The best order of 7 unequal ions in a linear harmonic trap

7 classical particles move on the x axis: 3 of kind A (charge q = 2, trap energy x²), 2 of kind B (charge q = 3, trap energy 1.5x²) and 2 of kind C (charge q = 9, trap energy 4.5x²). A pair at distance r adds qq′/r. Find the order in the ground state, and enclose its energy E₀.

Bounds, including the cost of other orders, are rounded outwards (lower ones down, upper ones up), and the closest rival's energy down and its slack up. Percentages come from the printed bounds.

Clusters first. Write each trap energy as kx²/2. The k total 30, so Lagrange's identity bounds the trap energy below by Σ_pairs kk′r²/60, and each pair can be minimized alone.
pair | number | energy | best r | minimum
AA | 3 | (1/15)r² + 4/r | 3.107 | 1.9310
AB | 6 | (1/10)r² + 6/r | 3.107 | 2.8965
AC | 6 | (3/10)r² + 18/r | 3.107 | 8.6894
BB | 1 | (3/20)r² + 9/r | 3.107 | 4.3447
BC | 4 | (9/20)r² + 27/r | 3.107 | 13.0341
CC | 1 | (27/20)r² + 81/r | 3.107 | 39.1023
So E₀ ≥ 170.89. The sum of a triple's three such pair energies has the minimum (certified as below) AAA 6.463 (×1), ABA 8.515 (×6), ACA 20.366 (×6), ABB 11.229 (×3), ACB 26.140 (×12), ACC 60.235 (×3), BCB 32.601 (×2), BCC 70.591 (×2). Each pair lies in 5 triples, and dividing the total by 5 gives E₀ ≥ 182.84. The 35 clusters of 4, divided by 10, give 193.97. The 21 clusters of 5, divided by 10, give 203.21.

In a fixed order each pair energy is convex in x′ − x, so it lies above its tangent at trial positions, a constant force qq′/r². The particles then decouple. With G the net force on one from the others, minimizing kx²/2 − Gx gives E ≥ E_trial − Σ (kx − G)²/(2k) for that whole order. Take AABCCBA at −4.15, −3.18, −2.23, −0.73, 1.26, 2.87, 4.01. For each later particle, a row gives the distance, the pair energy and the force on that particle.
A₁ | 0.97, 4.124, 4.251 | 1.92, 3.125, 1.628 | 3.42, 5.263, 1.539 | 5.41, 3.327, 0.615 | 7.02, 0.855, 0.122 | 8.16, 0.49, 0.06
A₂ | 0.95, 6.316, 6.648 | 2.45, 7.347, 2.999 | 4.44, 4.054, 0.913 | 6.05, 0.992, 0.164 | 7.19, 0.556, 0.077
B₃ | 1.5, 18, 12 | 3.49, 7.736, 2.217 | 5.1, 1.765, 0.346 | 6.24, 0.962, 0.154
C₄ | 1.99, 40.704, 20.454 | 3.6, 7.5, 2.083 | 4.74, 3.797, 0.801
C₅ | 1.61, 16.77, 10.416 | 2.75, 6.545, 2.38
B₆ | 1.14, 5.263, 4.617
particle | G | kx | slack
A₁ | −8.215 | −8.3 | 0.0018
A₂ | −6.55 | −6.36 | 0.0090
B₃ | −6.441 | −6.69 | 0.010
C₄ | −6.8 | −6.57 | 0.0029
C₅ | 11.403 | 11.34 | 0.00022
B₆ | 8.514 | 8.61 | 0.0015
A₇ | 8.089 | 8.02 | 0.0012
The rows' pair energies sum to 17.184 + 19.265 + 28.463 + 52.001 + 23.315 + 5.263, and the trap adds 72.772. The minimum for AABCCBA is therefore in [218.236, 218.264].

trial for AABCCBA | lower | upper | gap/E₀
equal spacing 1.4 from −4.5, matched to the equilibrium | 139 | 230 | 42%
equilibrium rounded to 0.1 | 217.56 | 218.33 | 0.35%
equilibrium rounded to 0.01 | 218.236 | 218.264 | 0.013%
equilibrium rounded to 0.001 | 218.261354 | 218.261439 | 3.9×10⁻⁵%
Measured from the final upper bound, the cluster bounds leave 22%, 16%, 11% and 6.9%.

The closest rival, ABACCBA, taken at −4.12, −3.01, −2.07, −0.73, 1.26, 2.87, 4.01, has the unbalanced forces 0.047, 0.053, −0.12, 0.016, 0.044, −0.098, 0.069, so it can't go below its energy less its slack, 218.413 − 0.008 = 218.405. Certifying all 108 orders (up to reflection) at their equilibria, in interval arithmetic, took 0.2 s. The table has the lowest 14 and the highest two.
rank | order | spacings | E, at least
1 | AABCCBA | 0.96, 0.96, 1.49, 1.99, 1.61, 1.15 | 218.261427
2 | ABACCBA | 1.11, 0.94, 1.34, 1.99, 1.61, 1.15 | 218.413
3 | AACCBBA | 1.01, 1.50, 2.00, 1.47, 1.06, 1.11 | 218.513
4 | AAACCBB | 0.96, 0.84, 1.37, 1.99, 1.55, 1.21 | 218.640
5 | AABCCAB | 0.96, 0.96, 1.49, 1.99, 1.44, 1.07 | 218.654
6 | ABACCAB | 1.11, 0.94, 1.34, 1.99, 1.44, 1.07 | 218.806
7 | ABCACBA | 1.14, 1.59, 1.30, 1.30, 1.59, 1.14 | 218.836
8 | ABCCAAB | 1.15, 1.61, 1.99, 1.33, 0.80, 1.02 | 218.939
9 | AACBCBA | 1.00, 1.49, 1.43, 1.43, 1.59, 1.14 | 219.017
10 | AACCBAB | 1.01, 1.50, 2.00, 1.46, 0.92, 1.02 | 219.022
11 | AACCABB | 1.01, 1.50, 2.00, 1.31, 0.90, 1.16 | 219.134
12 | ABCACAB | 1.14, 1.59, 1.30, 1.30, 1.43, 1.07 | 219.235
13 | AACACBB | 1.00, 1.49, 1.31, 1.30, 1.54, 1.20 | 219.26
14 | BAACCAB | 1.02, 0.80, 1.33, 1.99, 1.44, 1.07 | 219.33
107 | CAAABBC | 1.26, 0.67, 0.64, 0.73, 0.88, 1.43 | 231.92
108 | CBAAABC | 1.41, 0.76, 0.63, 0.63, 0.76, 1.41 | 232.21
The first equilibrium's energy is at most 218.261428. So 218.261427 ≤ E₀ ≤ 218.261428, and the ground state is AABCCBA. Any inequivalent order costs at least 0.15 more, about 0.069% of E₀.